Freezing one spin at a time: a lower bound for a C₁₄H₁₄ dication with one hexagon in the Hubbard model

The neutral parent is C₁₄H₁₄, with the SMILES [CH2]C(=C)C=Cc1cc([CH2])cc(C=C)c1. Its 14 carbons, numbered in that order, have one π orbital each, and the 14 bonds are 1–2–3, 4–5–6–7–8–9, 10–11–12–13, 2–4, 6–14, 8–10 and 11–14. The Hamiltonian is H = −t Σ hᵢⱼ + U Σ nᵢ↑nᵢ↓, where hᵢⱼ = Σσ (c†ᵢσ cⱼσ + h.c.) hops along a bond. Here t = 1 and U = 6, so energies are in units of t.

We bound E₀, the lowest energy of this finite lattice model with 12 π electrons, from below using only 14×14 matrices.

Bounds are rounded outwards (lower ones down, upper ones up), unless marked “about”. Gaps and percentages come from the printed numbers.

The Hückel levels are ±2.284, ±1.887, ±1.548, ±1.414, ±0.727, ±0.546 and 0 (twice), so 12 free electrons close a shell below a gap of 0.546. Minimizing the one-body part and the interaction separately gives about −16.81. From above, the best determinant found, with Sᶻ = 1, gives −6.375 and a matrix-product state of bond dimension 200 gives E₀ ≤ −8.378, a correlation energy of 2.003.

Every multiplet has a state with six electrons of each spin. Write H = H↑ + H↓, where H↑ has the up spins' one-body terms and half of the interaction. The down electrons don't move in H↑ (a Falicov–Kimball model), so its minimum is found by freezing them on six atoms, raising those by 3, and filling the lowest six levels. H↓ has the same minimum. There are 3,003 patterns, in 2,211 symmetry classes, and all were bounded in interval arithmetic in 0.3 s. These are the lowest eight and the highest two. A bond is cut if just one of its ends holds a frozen electron.

frozen on | equivalent patterns | bonds cut | moving electrons there | energy ≥
{1, 3, 4, 7, 9, 13} | 1 | 8 | 0.47 | −5.2065
{1, 3, 4, 9, 10, 13} | 1 | 8 | 0.46 | −5.2018
{1, 3, 4, 9, 11, 13} | 1 | 9 | 0.48 | −5.1885
{1, 3, 4, 6, 9, 13} | 1 | 9 | 0.48 | −5.1828
{1, 3, 4, 8, 9, 13} | 1 | 7 | 0.44 | −5.1802
{1, 3, 7, 9, 10, 14} | 1 | 9 | 0.50 | −5.1746
{1, 3, 4, 7, 9, 10} | 1 | 9 | 0.48 | −5.1738
{1, 3, 7, 9, 10, 13} | 1 | 8 | 0.47 | −5.1618
{2, 4, 6, 8, 11, 12} | 1 | 12 | 0.80 | −3.3157
{2, 5, 6, 8, 11, 12} | 1 | 12 | 0.79 | −3.3070

With {1, 3, 4, 7, 9, 13} frozen, the filled levels are −2.074, −1.408, −1.024, −0.802, −0.169 and 0.270, and the next is 1.108. Before rounding, the filled levels add up to the table's first energy, so E₀ ≥ 2×(−5.2065) = −10.4130. That closes 76% of the distance from −16.81 to the upper bound and leaves 102% of the correlation energy.

Nothing yet makes the frozen and the moving electrons share one density, as the two spins do at Sᶻ = 0 in any multiplet. Adding Σ wᵢ(nᵢ↑ − nᵢ↓) to H↑ and subtracting it from H↓ leaves H unchanged, and keeps the halves mirror images. A moving electron now pays wᵢ and a frozen one −wᵢ. The table gives mean densities per spin and atom for the pattern above, each rounded on its own, and tuned values of w, with w₁ = 0.

equivalent atoms | frozen | moving | trial state | w
1, 3 | 1 | 0.06 | 0.47 | 0
2 | 0 | 0.83 | 0.43 | 0.22
4 | 1 | 0.11 | 0.40 | 0.11
5 | 0 | 0.77 | 0.40 | 0.11
6 | 0 | 0.55 | 0.41 | 0.21
7 | 1 | 0.11 | 0.41 | 0.1
8 | 0 | 0.74 | 0.41 | 0.21
9 | 1 | 0.05 | 0.43 | −0.01
10 | 0 | 0.63 | 0.41 | 0.09
11 | 0 | 0.55 | 0.41 | 0.2
12 | 0 | 0.83 | 0.47 | 0.12
13 | 1 | 0.07 | 0.48 | 0.03
14 | 0 | 0.63 | 0.41 | 0.1

lowest patterns now | bonds cut | filled levels' sum ≥ | Σw over the pattern | energy ≥
{4, 6, 10, 12, 13, 14} | 8 | −4.0698 | 0.66 | −4.7298
{1, 3, 4, 5, 6, 13} | 6 | −4.2691 | 0.46 | −4.7291
{1, 3, 4, 5, 6, 12} | 7 | −4.1787 | 0.55 | −4.7287
{1, 3, 4, 5, 11, 12} | 7 | −4.1839 | 0.54 | −4.7239
{1, 2, 5, 6, 9, 13} | 7 | −4.1618 | 0.56 | −4.7218
{1, 2, 5, 6, 12, 13} | 6 | −4.0309 | 0.69 | −4.7209

So E₀ ≥ 2×(−4.7298) = −9.4596, and the gap shrinks by 47%, to 54% of the correlation energy. For other U and electron numbers N the same steps give:

U | N | a lowest pattern at w = 0 | bonds cut | E₀ ≥ | with tuned w | E₀ ≤ (determinant)
−4 | 12 | {2, 4, 6, 8, 11, 13} | 13 | −32.901 | −32.665 | −30.143
0.5 | 12 | {1, 3, 7, 9, 10, 14} | 9 | −15.863 | −15.553 | −15.456
2 | 12 | {1, 3, 7, 9, 10, 14} | 9 | −13.586 | −12.741 | −11.511
4 | 12 | {1, 3, 7, 9, 10, 14} | 9 | −11.597 | −10.670 | −8.096
8 | 12 | {1, 3, 4, 8, 9, 13} | 7 | −9.651 | −8.746 | −5.493
16 | 12 | {1, 3, 4, 8, 9, 13} | 7 | −8.359 | −7.727 | −4.446
6 | 10 | {1, 3, 9, 12, 13} | 4 | −12.655 | −11.188 | −8.000
6 | 14 | {1, 3, 4, 6, 8, 11, 13} | 14 | −7.247 | −7.247 | −4.503